Temple's bound with a proved gap for a 16-site piece of the square lattice in the Hubbard model

The sites, with one orbital each, lie on a square grid:

 1   2   3   4   5
 6   7   8   9  10
11      12
13  14  15  16

The 20 nearest-neighbour bonds are 1–2–3–4–5, 6–7–8–9–10, 13–14–15–16, 1–6, 2–7, 3–8, 4–9, 5–10, 6–11, 8–12, 11–13 and 12–15. The Hamiltonian is H = −t Σ hᵢⱼ + U Σ nᵢ↑nᵢ↓, where hᵢⱼ = Σσ (c†ᵢσ cⱼσ + h.c.) hops along a bond. Here t = 1 and U = 8, so energies are in units of t.

With four electrons and total spin 0, this finite lattice model has 5,440 multiplets, with energies E₀ ≤ E₁ ≤ …. We bound E₀ from both sides, using only products of the Hamiltonian with vectors.

Bounds are rounded outwards: lower ones (including Temple's ρ) down, and upper ones (the mean energies) up. Differences and percentages come from the printed numbers.

Temple's inequality says that a state with mean energy m and variance σ² gives E₀ ≥ m − σ²/(ρ − m), provided that m < ρ ≤ E₁. It follows from ⟨(H − E₀)(H − ρ)⟩ ≥ 0. A Ritz value for E₁ is an upper bound, so it can't serve as ρ. But the repulsion is positive, so no level Eⱼ falls as U grows, and at U = 0 all are known. The one-electron levels are ±2.8343, ±2.1151, ±1.9013, ±1.5105, ±0.9071, ±0.8388, ±0.2644 and 0 (twice). Listing their occupations from the lowest up, the free singlets begin:

level | occupations | energy
E₀ | 22 | −9.8988
E₁ | 211 | −9.6850
E₂ | 202 | −9.4712
E₃ | 2101 | −9.2942
E₄ | 2011 | −9.0804
E₅ | 121 | −8.9658
E₆ | 112 | −8.7520

The free E₁ gives ρ = −9.686, but at U = 8 the best trial state has m = −9.0311459, which is above it. So start from E₆ ≥ −8.753 and raise U in steps, with the start and the steps planned from the numerical low spectrum up to the final U. Eⱼ ≥ x means that at most j levels lie below x, so finding i of them in a window under x leaves at most j − i below the window, there and at all larger U. Residuals verify each value to 10⁻⁴ (0.1 s in all, without the planning).

U | known | eigenvalues found below that | conclusion
1 | E₆ ≥ −8.753 | −8.7624 | E₅ ≥ −8.763
1.7 | E₅ ≥ −8.763 | −8.7670, −8.8422 | E₃ ≥ −8.843
2.9 | E₃ ≥ −8.843 | −8.8490 | E₂ ≥ −8.850
6.4 | E₂ ≥ −8.850 | −8.8535 | E₁ ≥ −8.854

So ρ = −8.854 is valid at U = 8, whereas such a chain from E₄ or E₅ is estimated to end near −9.11 or −9.00. The trial states are Lanczos vectors grown from the free ground singlet, which has Σ⟨nᵢ↑nᵢ↓⟩ = 0.0177 + 0.0268 + 0.0237 + 0.0483 + 0.0161 + 0.0502 + 2×0.0405 + 0.0510 + 0.0162 + 0.0092 + 0.0014 + 0.0020 + 0.0005 + 0.0004 + 0.00001 ≈ 0.3445, and so m ≈ −9.8988 + 8×0.3445. The tridiagonal matrix begins with −7.14, 3.75, 10.44, 3.48, 3.39 on its diagonal and 4.18, 4.76, 9.15, 5.15 beside it. Lehmann's bound is Temple's for the vector of the same Krylov space that makes it highest. Widths are shares of the 1.89 that m gains in all.

Lanczos steps | m ≥ E₀ | σ² | ρ − m | Temple | width | Lehmann | width
0 | −7.143 | 17.5 | −1.711 | no bound | – | no bound | –
1 | −8.562 | 2.34 | −0.292 | no bound | – | no bound | –
2 | −8.695 | 0.623 | −0.159 | no bound | – | no bound | –
3 | −8.776 | 0.281 | −0.078 | no bound | – | no bound | –
4 | −8.808 | 0.195 | −0.046 | no bound | – | no bound | –
6 | −8.875 | 0.180 | 0.021 | −17.5 | 456% | −14.2 | 282%
8 | −8.9244 | 0.129 | 0.0704 | −10.76 | 97% | −9.61 | 36%
10 | −8.9579 | 0.0871 | 0.1039 | −9.80 | 45% | −9.20 | 13%
12 | −8.988 | 0.0880 | 0.134 | −9.65 | 35% | −9.11 | 6.5%
15 | −9.016 | 0.0400 | 0.162 | −9.27 | 13% | −9.062 | 2.4%
20 | −9.0302 | 0.00360 | 0.1762 | −9.051 | 1.1% | −9.0366 | 0.34%
25 | −9.03107 | 0.000244 | 0.17707 | −9.0325 | 0.076% | −9.03156 | 0.026%
30 | −9.0311459 | 0.0000173 | 0.1771459 | −9.031244 | 0.0052% | −9.031186 | 0.0021%

Taking E₀ ≈ −9.0311459, after 15 steps the upper bound is off by 0.015 and Temple's by 0.24. The inequality allows the admixed states to sit at ρ, 0.177 above E₀, while their typical excitation energy σ²/(m − E₀) is 0.0400/0.015 ≈ 2.7. The numerical E₁ ≈ −8.779 in place of ρ would narrow Temple's last bracket by a factor of 1.42. Temple's last bound is −9.031244, and Lehmann's best gives −9.031186 ≤ E₀ ≤ −9.0311459. This singlet is nondegenerate, with the next at least 0.1771459 higher.